Two qubits with YY coupling, and one mode with bond coupling

With Pauli matrices X, Y, Z and an untruncated oscillator a, in units of a's quantum,
H = 0.25(Z₁ + Z₂) − 0.5Y₁Y₂ + a†a + 0.6Y₁Y₂(a + a†).
Bound the ground energy E from below, by sums of squares and by constraints on the ground state's moments.

Bounds are rounded outwards (lower ones down, upper ones up). Gaps and percentages come from the printed numbers, unless stated otherwise.

H is real and commutes with Z₁Z₂ and the relabelling (2 → 1, 1 → 2). A Ritz state with up to 8 quanta gives E ≤ −0.98547226, which is S ≈ 0.278 below the uncoupled level at −0.707. Dropping the square A†A with A = 0.6Y₁Y₂ + a leaves −0.36 + 0.25(Z₁ + Z₂) − 0.5Y₁Y₂, so E ≥ −1.0672, a gap of 0.29 S.

Any other squares A†A may be dropped too, if what remains acts on the qubits alone. Letting A combine a, a† and qubit operators of the same symmetry gives −0.9928, closing 91% of that gap. Further terms in A, the best pair first, with the runners-up in brackets:
Y₁Y₂a and Y₁Y₂a†: −0.9874, 98% closed (in their place, the pair with X₁X₂a would reach about −0.9894 and that with (Z₁a + Z₂a) −0.9928).

Pruned and rounded, such a certificate is H = R + Σ Qᵢⱼvᵢ†vⱼ, with Q positive semidefinite and given by its lower triangle:
v = (1, i(X₁Y₂ + Y₁X₂), Y₁Y₂, a, a†, Y₁Y₂a, Y₁Y₂a†),
Q = [0.147; −0.054, 0.031; −0.175, 0.125, 0.57; 0.004, 0.05, 0.303, 0.437; −0.093, 0.05, 0.208, 0.075, 0.086; 0.011, 0.045, 0.277, 0.075, 0.075, 0.41; 0.078, −0.045, −0.188, −0.075, −0.075, −0.075, 0.067].
Expanding reproduces H's terms with oscillators, here up to adjoints and relabelling:
Y₁Y₂a: 0.011 + 0.078 + 0.303 + 0.208 = 0.6
a†a: 0.437 + 0.086 + 0.41 + 0.067 = 1
a: 0.004 − 0.093 + 0.277 − 0.188 = 0
Z₁a: 0.045 − 0.045 = 0
iX₁Y₂a: −0.05 + 0.05 = 0
a²: 0.075 − 0.075 = 0
Y₁Y₂a²: −0.075 + 0.075 = 0
Y₁Y₂a†a: 2·0.075 − 2·0.075 = 0
What remains is R = −0.932 − 0.062Z₁Z₂, whose lowest eigenvalue gives E ≥ −0.994. This short version closes 90% of the first gap.

Allowing every A that is linear in the oscillator is the same as minimizing ⟨H⟩ over moments of degree 2 with all ⟨A†A⟩ ≥ 0, and gives −0.98564. An eigenstate also has ⟨[H, O]⟩ = 0, which that optimum violates. Of the most violated cases, these four gain most, with shares from unrounded bounds:
[H, Z₁a] = 0.6iX₁Y₂ − Z₁a − iX₁Y₂a + 1.2i(X₁Y₂a² + X₁Y₂a†a) has the mean −0.0049. Imposed alone, it closes 4.4% of what is left.
[H, Y₁Y₂a²] = −1.2a − 0.5i(X₁Y₂a² + Y₁X₂a²) − 2Y₁Y₂a² has the mean 0.0050. Imposed alone, it closes 2.4% of what is left.
[H, X₁X₂a²] = 1.2Z₁Z₂a − 2X₁X₂a² + 0.5i(X₁Y₂a² + Y₁X₂a²) has the mean −0.0050. Imposed alone, it closes 2.4% of what is left.
[H, iX₁Y₂a] = 0.6Z₁ − Z₁a + 0.5(X₁X₂a − Y₁Y₂a) − iX₁Y₂a + 1.2(Z₁a² + Z₁a†a) has the mean −0.0050. Imposed alone, it closes 1.7% of what is left.
A ground state has ⟨O†[H, O]⟩ ≥ 0 as well, since O cannot lower its energy. One case limits the fourth moment:
O = a²: ⟨1.2Y₁Y₂a†²a + 2a†²a²⟩ ≤ 0.

In the table O runs over the products whose commutator fits the degree, and ⟨Oᵢ†[H, Oⱼ]⟩ is a positive matrix.
constraints | moments | lower bound | gap/S | time
degree 2: squares | 21 | −0.98564 | 6.0e-4 | 20 ms
and [H, O] | 21 | −0.985566 | 3.4e-4 | 20 ms
and O†[H, O] | 21 | −0.985566 | 3.4e-4 | 50 ms
degree 4: squares alone | 50 | −0.98564 | 6.0e-4 | 40 ms
and O†[H, O] for O = a² | 50 | −0.9854796 | 2.6e-5 | 40 ms
and [H, O] | 50 | −0.9854776 | 1.9e-5 | 40 ms
and O†[H, O] | 50 | −0.98547227* | 3.6e-8 | 0.1 s
*Proved, but the solver was too inaccurate to tell whether these constraints give more.
Squares of degree 4 alone gain nothing, as their quartic terms cannot cancel. The solver's residuals are bounded with the ground state's ‖aᵏψ‖ ≤ 0.6ᵏ, which follows from taking those powers for O. Maximizing ⟨H⟩ under the last row's constraints gives E ≤ −0.9854722 with no trial state.

With ⟨H⟩ held below the Ritz bound, the sixth row encloses these moments of the equal mixture of ground states:
moment | first row's optimum (uncertified) | proved
⟨Z₁⟩ | −0.477 | [−0.4762, −0.4761]
⟨Y₁Y₂⟩ | 0.848 | [0.8493, 0.8494]
⟨Y₁Y₂a⟩ | −0.500 | [−0.4998, −0.4997]
⟨a²⟩ | 0.300 | [0.2998, 0.2999]
⟨a†a⟩ | 0.277 | [0.2769, 0.2770]